A moment bootstrap for the Hubbard model with exchange on a chain with four-rings and five sites per cell at n = 1

Spin-½ electrons move on an infinite one-dimensional lattice with sites A, B, C, D and E in each cell. Each cell's bonds, with the far end's cell offset in brackets, are of four types:
  α: A–B, A–C
  β: B–D, B–E, C–D, C–E
  γ: A–A(1)
  δ: B–C(1)
Coordination numbers are 4 for A, B and C, and 2 for D and E.

  H = Σ_bonds [−t T_ij + J S_i·S_j] + Σ_sites (U/2) q_i²,

with T_ij = Σ_σ (c†_iσ c_jσ + h.c.), q_i = n_i − 1 and S_i the spin at i. Here t = 1, J = 1 and U = 12. There is n = 1 electron per site, and e is the ground-state energy per site. Which families of operators raise the lower bound on e most?

Bounds on e are rounded outwards (lower ones down, upper ones up). Gaps and percentages come from the rounded bounds.

For any operators O_a, the matrix ⟨O_a† O_b⟩ is positive semidefinite. The expectation values (moments) of a ground state averaged over the symmetries of H, particle–hole included, obey this. So the least energy of all symmetric moments that do, and that have the given density, is a lower bound, which a sum of squares certifies. Sites are named by position, so B1 is site B of cell 1. The equations of motion
  [c↑(A1), H] = −[c↑(A0) + c↑(B1) + c↑(C1) + c↑(A2)] + 12(n↓(A1) − ½) c↑(A1) + 0.5([S(A0) + S(B1) + S(C1) + S(A2)]·σ c(A1))↑,
  [c↑(B0), H] = −[c↑(A0) + c↑(D0) + c↑(E0) + c↑(C1)] + 12(n↓(B0) − ½) c↑(B0) + 0.5([S(A0) + S(D0) + S(E0) + S(C1)]·σ c(B0))↑,
  [c↑(D0), H] = −[c↑(B0) + c↑(C0)] + 12(n↓(D0) − ½) c↑(D0) + 0.5([S(B0) + S(C0)]·σ c(D0))↑
suggest which O to try, with σ the Pauli matrices.

Positive density matrices on single bonds, kept throughout, give e ≥ −2.4167. At that optimum the amplitudes g = ⟨c†_i↑ c_j↑⟩ around site A have Σg² = 4 × 0.332² ≈ 0.441, above Pauli's limit ⟨n↑⟩(1 − ⟨n↑⟩) = 0.500 × 0.500 ≈ 0.250. Operators are taken from windows: those of radius 0 to 2, counted in bonds, around the sites A0 B0 hold 2, 8 and 15 sites. Taking as O every c_i and c†_i in the largest window gives −2.1914. That optimum has Σg² = 2 × 0.203² + 2 × 0.213² ≈ 0.173. The site is empty, spin up, spin down or doubly occupied with probabilities 0.0237, 0.4763, 0.4763 and 0.0237, for which Cauchy–Schwarz allows 0.4763(√0.0237 + √0.0237)² ≈ 0.045, so no state has these moments. Adding b_iσ = (2n_i,−σ − 1)c_iσ gives −1.5818. With windows of radius 0, 1 and 2 this bound is −2.4167, −1.5871 and −1.5818.

Upper bounds come from trial states. Uncorrelated sites, filled at random so as to minimize just the on-site terms, have energy 0. A Hartree–Fock state in a doubled cell (local spins up to 0.49, hardly any net spin) gives e ≤ −0.6396. Matrix-product states of bond dimension 16, 40 and 100 give e ≤ −0.8147, −0.8396 and −0.8450. A gap is the distance from a lower bound to −0.8450, relative to the energy 0.8450 gained over the uncorrelated sites.

Each round now tries every remaining family and keeps the best. One-site operators fill the window of radius 2, and the others that of radius 1, which has 10 bonds. Here a pair i, j is a bond; a triple i, j, k is any three connected sites; l is two bonds from i. Adjoints and all spin components are included. The 4-site ρ is the density matrix of the sites A0 B0 A1 C1 and B0 C0 D0 E0. A ground state also has ⟨[H, O]⟩ = 0, which is tried for number-conserving O of low degree whose equation needs no new moments. Trials above a size limit were skipped. Each entry is the rise of the rounded lower bound, in percent of the distance 0.7368 from −1.5818 to the upper bound, and 0 stands for anything under 0.05.
family | new moments at first | round 1 | round 2 | round 3 | round 4
{n_i, n_i², S_i, c†_i c_j} | 198 | 27.0 | 0 | 0 | 0
{c_i c_i, c_i c_j} | 70 | 0 | 0 | 0 | 0
q_i c_j | 130 | 2.9 | 0.3 | 0.1 | 0
S_i c_j | 154 | 85.5 | kept | kept | kept
c†_i c_j c_j | 125 | 0.3 | 0.2 | 0 | 0
q_i q_j | 28 | 0 | 0 | 0 | 0
S_i b_j | 154 | 81.9 | 1.6 | 0.6 | kept
c†_i c_j c_k | 1193 | 51.8 | not tried | not tried | not tried
S_i c_l | 250 | 3.2 | 7.3 | kept | kept
4-site ρ | 416 | 56.1 | 3.1 | 0.1 | 0.1
⟨[H, O]⟩ = 0 | 0 | no equations | 0 | 0 | 0
Once S_i c_j is in, the gain from S_i c_l grows from 3.2% to 7.3%. Most of what S_i b_j offered in round 1 is also supplied by S_i c_j. Most of what 4-site ρ offered in round 1 is also supplied by S_i c_j.

In the ladder each row adds to those above it. The last columns are some uncertified means at one optimum. Sums and limits use their unrounded values.
added | moments | largest matrix | seconds for this solve alone | lower bound | gap | q_i² on D and E | T_ij on α | T_ij on β | S_i·S_j on β | T_ij on δ | Σg² | its Cauchy–Schwarz limit
bonds only | 27 | 4 | <0.1 | −2.4167 | 186% | 0.126 | 1.329 | 1.329 | −0.655 | 1.329 | 0.441 | 0.110
c_i | 38 | 15 | <0.1 | −2.1914 | 159% | 0.043 | 0.814 | 0.815 | −0.717 | 0.815 | 0.173 | 0.045
b_i | 73 | 30 | <0.1 | −1.5818 | 87% | 0.029 | 0.393 | 0.457 | −0.712 | 0.391 | 0.045 | 0.048
S_i c_j | 227 | 50 | <0.1 | −0.9520 | 13% | 0.028 | 0.315 | 0.383 | −0.425 | 0.321 | 0.034 | 0.047
S_i c_l | 524 | 74 | 0.2 | −0.8983 | 6.3% | 0.027 | 0.303 | 0.370 | −0.403 | 0.305 | 0.032 | 0.045
S_i b_j | 868 | 94 | 0.5 | −0.8941 | 5.8% | 0.027 | 0.299 | 0.366 | −0.404 | 0.297 | 0.030 | 0.045
4-site ρ | 1217 | 94 | 1 | −0.8933 | 5.7% | 0.026 | 0.299 | 0.365 | −0.404 | 0.294 | 0.030 | 0.045
A spin with four neighbours has Σ_j S_i·S_j ≥ −1.5. In the row 'S_i c_j', site A holds a spin with probability 0.950, which allows −1.425, yet the sum is −1.460. The later rows respect this to 0.01 at that site.

From the bound −0.8933 after round 4, leaving out c_i costs 0.0925; b_i costs 0.0790; S_i c_l costs 0.0268; S_i c_j costs 0.0125; S_i b_j costs 0.0044; 4-site ρ costs 0.0008.

The gap 0.0483 of the best bound splits among the terms of H by the difference of their uncertified means:
term | coefficient per site | mean in the bound | in the best trial state | part of the gap
q_i² on A | 1.2 | 0.04703 | 0.04043 | −0.0079
q_i² on B and C | 2.4 | 0.04502 | 0.04241 | −0.0063
q_i² on D and E | 2.4 | 0.02640 | 0.02555 | −0.0020
T_ij on α bonds | −0.4 | 0.29900 | 0.28308 | 0.0064
S_i·S_j on α bonds | 0.4 | −0.30220 | −0.28934 | 0.0051
T_ij on β bonds | −0.8 | 0.36473 | 0.35998 | 0.0038
S_i·S_j on β bonds | 0.8 | −0.40415 | −0.40650 | −0.0019
T_ij on γ bonds | −0.2 | 0.38780 | 0.31080 | 0.0154
S_i·S_j on γ bonds | 0.2 | −0.38279 | −0.30677 | 0.0152
T_ij on δ bonds | −0.2 | 0.29377 | 0.24698 | 0.0094
S_i·S_j on δ bonds | 0.2 | −0.26330 | −0.20822 | 0.0110
These approximate parts add up to 0.0482.

Result: −0.8933 ≤ e ≤ −0.8450, a gap of 5.7%. The best mean-field energy found, −0.6396, is too high by 0.2054 to 0.2537.